Lower bounds from spin-reflection positivity for a 2×6 ladder in the Hubbard model

The 12 sites have one orbital each, and the 16 bonds are 1–2–3–4–5–6, 7–8–9–10–11–12, 1–7, 2–8, 3–9, 4–10, 5–11 and 6–12. The Hamiltonian is H = −t Σ hᵢⱼ + U Σ nᵢ↑nᵢ↓, where hᵢⱼ = Σσ (c†ᵢσ cⱼσ + h.c.) hops along a bond. Here t = 1 and U = 12, so energies are in units of t.

E(M) is the lowest energy of this finite lattice model with 12 electrons and Sᶻ = M, that is, with total spin at least M. We certify these energies and the spin gap.

Bounds are rounded outwards (lower ones down, upper ones up), unless marked ≈. Differences and percentages come from the printed numbers, and errors marked < are rounded up.

Sites 1, 3, 5, 8, 10 and 12 form one sublattice, against six in the other, and we start from half the difference, M = 0. Exchange particles and holes for the down spins, with a sign on one sublattice. A state becomes a 924×924 matrix W, indexed by the occupations a of six up electrons and b of six down holes. H acts as L(W) = TW + WT + D∘W, where T is the spinless hopping, ∘ multiplies entries, and D(a, b) = 72 − 12a·b. The cross term is minus a Gram matrix.

Replacing a Hermitian W by |W| can't raise that term and changes no other, so some lowest state has W₀ ⪰ 0 (Lieb). If W ≻ 0 and L(W) ⪰ eW, then E(0) tr(W₀W) = tr(W₀L(W)) ≥ e tr(W₀W). This matrix form of Barta's bound needs only 924×924 factorizations for 853,776 amplitudes. The one-electron levels are ±2.802, ±2.247, ±1.445, ±0.802, ±0.555 and ±0.247. W = 1 has L(W) = 2T, so the lowest six give e ≈ 2×(−8.098) = −16.196. The best determinant found gives −2.61261 and a converged Lanczos vector −3.33536. Errors below are measured from the latter, as shares of the correlation energy between the two, 0.72275.

The matrix exp(−βT) is a projected spin-density-wave state, and multiplying its entries by exp(−gD), a Gutzwiller factor, keeps it positive. With tr W² = 1 and δ = 10⁻⁷ added to the diagonal, the largest e and the Rayleigh quotient bracket E(0) (a dash is below −100):

β | g = 0 | g = 0.05 | g = 0.1 | g = 0.2 | g = 0.3
0.07 | [−10.2, −1.9] | [−12.7, −1.1] | [−15, −0.6] | [−16, −0.2] | [−17, 0.0]
0.15 | [−4.9, −2.80] | [−9.2, −2.1] | [−12.1, −1.3] | [−15, −0.4] | [−16, −0.1]
0.2 | [−11.9, −2.73] | [−7.2, −2.53] | [−10.8, −1.7] | [−15, −0.5] | [−16, −0.1]
0.4 | [−71, 0.4] | [−9.6, −2.81] | [−6.7, −2.64] | [−12.8, −1.0] | [−16, −0.3]
0.7 | [–, 6.5] | [−27, −1.2] | [−6.1, −2.98] | [−10.9, −1.5] | [−15, −0.5]
1.5 | [–, 14.8] | [−49, 3.2] | [−16, −1.9] | [−10.9, −1.9] | [−14, −0.7]

The best lower bound here, at β = 0.15 and g = 0, errs by 216%, and the best upper bound, at β = 0.7 and g = 0.1, by 49%. Lanczos vectors grown from W = 1 needn't be positive, so δ is tuned for their lower bounds.

steps | least eigenvalue of W | δ | E(0) ≥ | error | E(0) ≤ | error
4 | 0.004 | 0.01 | −5.20 | 258% | −2.863 | 65%
8 | −0.02 | 0.03 | −7.64 | 596% | −3.141 | 27%
12 | −0.01 | 0.1 | −10.77 | >1000% | −3.226 | 15%
16 | −0.007 | 0.1 | −11.41 | >1000% | −3.304 | 4.3%
24 | −0.003 | 0.01 | −9.11 | 799% | −3.3332 | 0.30%
32 | −4×10⁻⁶ | 10⁻⁴ | −5.55 | 306% | −3.33530 | 0.0083%
48 | 8×10⁻⁶ | 10⁻⁵ | −4.44 | 153% | −3.33536 | <0.002%

After 160 Lanczos steps, W's eigenvalues begin 0.325, 0.324, 0.184, 0.184 and 0.177. With δ = 10⁻¹⁰ it proves −3.33538 ≤ E(0) ≤ −3.33536, in 18 s. Other sectors go the same way.

M | size of W | free electrons | E(M) ≥ | E(M) ≤ | E(M) − E(M − 1)
0 | 924 | −16.196 | −3.3354 | −3.3353 | –
1 | 792 | −15.702 | −3.1586 | −3.1585 | [0.1767, 0.1769]
2 | 495 | −14.592 | −2.8554 | −2.8552 | [0.3031, 0.3034]
3 | 220 | −12.988 | −2.4049 | −2.4048 | [0.4503, 0.4506]
4 | 66 | −10.098 | −1.7815 | −1.7814 | [0.6233, 0.6235]
5 | 12 | −5.604 | −0.9609 | −0.9608 | [0.8205, 0.8207]
6 | 1 | 0.000 | 0.0000 | 0.0000 | [0.9608, 0.9609]

So the ground state is a singlet, and the lowest state of higher spin is 0.1767 to 0.1769 above it, against 0.494 for free electrons.